The quadrupole moment Θ_zz of HAlP⁻ from density matrices under an energy cap

HAlP⁻ is linear, in the order H–Al–P along z. It has Al–H = 1.62 Å and Al–P = 2.09 Å. Ĥ is the Coulomb Hamiltonian of 10 electrons (20 more are frozen) in 9 orbitals: 7σ² 8σ² 9σ² 3π⁴ of Hartree–Fock (RHF) in aug-cc-pVDZ, and the 4 virtual combinations closest to the STO-3G space. Its rounded integrals define a finite-basis problem, not the continuum one. Energies are in mEh, with totals counted from E(RHF) = −583.218 Eh. The Fock levels are 7σ −520 (77% on P), 8σ −349 (56% on H), 9σ −158 (64% on P), 3π −77 (74% on P), 4π 408 (73% on Al), 10σ 434 (49% on Al) and 11σ 861 (64% on Al). Percentages are uncertified weights of orbitals on atoms and, below, of vectors in excitations i → a of the RHF determinant (only the largest are listed).

ψ is the lowest of 1436 ¹A₁ states (in C₂v), and A is the quadrupole moment Θ_zz, ½Σq(3z² − r²) over all charges q, about the centre of nuclear charge (in ea₀²). Operators are projected on these states. Enclose ⟨A⟩ in ψ by semidefinite programs over the 570 elements of the one- and two-electron density matrices, given the electron number N, the spin S and an upper bound U on the energy. Bounds are rounded outwards. Widths are taken from the printed bounds; other table entries, intermediate steps and diagnostics use unrounded values.

The one-electron matrix of A has the rounded eigenvalues −26.74, −10.52, −9.11, −3.37 (×2), −0.94, −0.18 (×2), 0.33, and the nuclei and frozen electrons add 56.49. Filling the unrounded ones from either end with 5 pairs gives A₋ = −49.8 ≤ A ≤ A₊ = 47.9. Shell by shell, RHF gives 56.488 (nuclei and frozen electrons) − 2×2.557 (7σ) − 2×18.512 (8σ) − 2×8.402 (9σ) − 4×0.356 (3π) ≈ −3.88. Every state has ⟨O†O⟩ ≥ 0 for O ~ aa (D), a†a† (Q) and a†a (G), and ⟨O†O + OO†⟩ ≥ 0 for aaa (T1) and a†aa (T2). For O ~ a†a that keep its spin and spatial symmetry, the eigenstate ψ also obeys 12 Brillouin equations ⟨[Ĥ, O]⟩ = 0 (B) and, being the lowest, stability, ⟨[O†, [Ĥ, O]]⟩ ≥ 0 (St). So ⟨A⟩ lies between the extremes of A over all density matrices that pass these tests and have ⟨Ĥ⟩ ≤ U; no gap is needed. With U = −63.36, from full CI, verified dual solutions give these intervals, whose widths are in units of 0.207, the distance from RHF's −3.879 to the uncertified true −3.672:
conditions | largest block | seconds | energy ≥ | ⟨A⟩ | width
D and occupations ≤ 2 | 21 | 1.1 | −3487 | [−49.5, 47.9] | 470
DQ | 21 | 1.3 | −377 | [−21.3, 15.2] | 180
DQG | 33 | 2.9 | −73.1 | [−6.6, −0.4] | 30
DQG + B | 33 | 2.6 | −73.1 | [−4.4, −2.6] | 8.7
DQG + T1 + T2 | 245 | 110 | −63.75 | [−4.3, −3.0] | 6.3
DQG + T1 + T2 + B | 245 | 110 | −63.75 | [−3.82, −3.52] | 1.4

B removes 71% of the DQG width. It cannot raise the energy bound, since the relaxed set is closed under orbital rotations. T1 and T2 take the distance from that bound to U from 9.74 to 0.39, for which a square-root law predicts a width of 6.2×√(0.39/9.74) ≈ 1.2; it is 1.3. Keeping occupations between 0 and 2, DQG + B gives [−4.6, −2.3] without D, [−5.1, −1.9] without Q and [−17.7, 10.4] without G.

On states of this N and S, with the squares O†O sorted by O's spin, the DQG certificates read, with rounded multipliers, A + 6.6 ⪰ 0.152(U − Ĥ) + squares, whose mean in ψ includes 46% from singlet G, 24% from singlet Q and 18% from triplet G; and −0.4 − A ⪰ 0.161(U − Ĥ) + squares, whose mean in ψ includes 45% from singlet G, 21% from singlet Q and 19% from triplet G. DQG's extreme one-electron density matrices (uncertified) differ most in:
element | of A | at the minimum | in ψ | at the maximum
8σ–10σ | 7.49 | −0.103 | 0.022 | 0.176
9σ–11σ | 4.4 | −0.080 | −0.022 | 0.025
8σ–11σ | 3.09 | −0.037 | −0.003 | 0.021
9σ–10σ | 1.04 | −0.030 | 0.008 | 0.023
The minimum has |⟨[Ĥ, O]⟩| = 180 for the rotation of 8σ into 10σ, and a violated doublet T2 condition, led by a†(8σ) a(8σ) a(10σ). The maximum has |⟨[Ĥ, O]⟩| = 190 for the rotation of 8σ into 10σ, and a violated doublet T2 condition, led by a†(8σ) a(8σ) a(10σ).

Looser caps give these intervals, beside the extremes over genuine states under the same cap:
cap U | all ¹A₁ states (uncertified) | DQG | DQG + B | DQG + B + St
none | – | [−49.8, 47.9] | [−39.3, 37.1] | [−37.7, 34.2]
0 (RHF) | [−11.0, 4.3] | [−11.5, 5.1] | [−6.7, −0.4] | [−6.7, −0.4]
−59.0 (CISD) | [−5.7, −1.6] | [−7.2, 0.2] | [−4.6, −2.4] | [−4.6, −2.4]
−63.36 (full CI) | [−3.77, −3.57] | [−6.6, −0.4] | [−4.4, −2.6] | [−4.4, −2.6]

Under the RHF and CISD caps, DQG + B gives a narrower interval than perfect knowledge of which density matrices belong to states would. With no cap, B and St leave 74% of DQG's interval, and B alone 78%. The RHF value, −3.879, is first excluded by DQG + T1 + T2 + B, and that proves that correlation in this space raises ⟨A⟩ by 0.05 to 0.36 ea₀². ⟨A⟩ is negative, as DQG is the first to prove.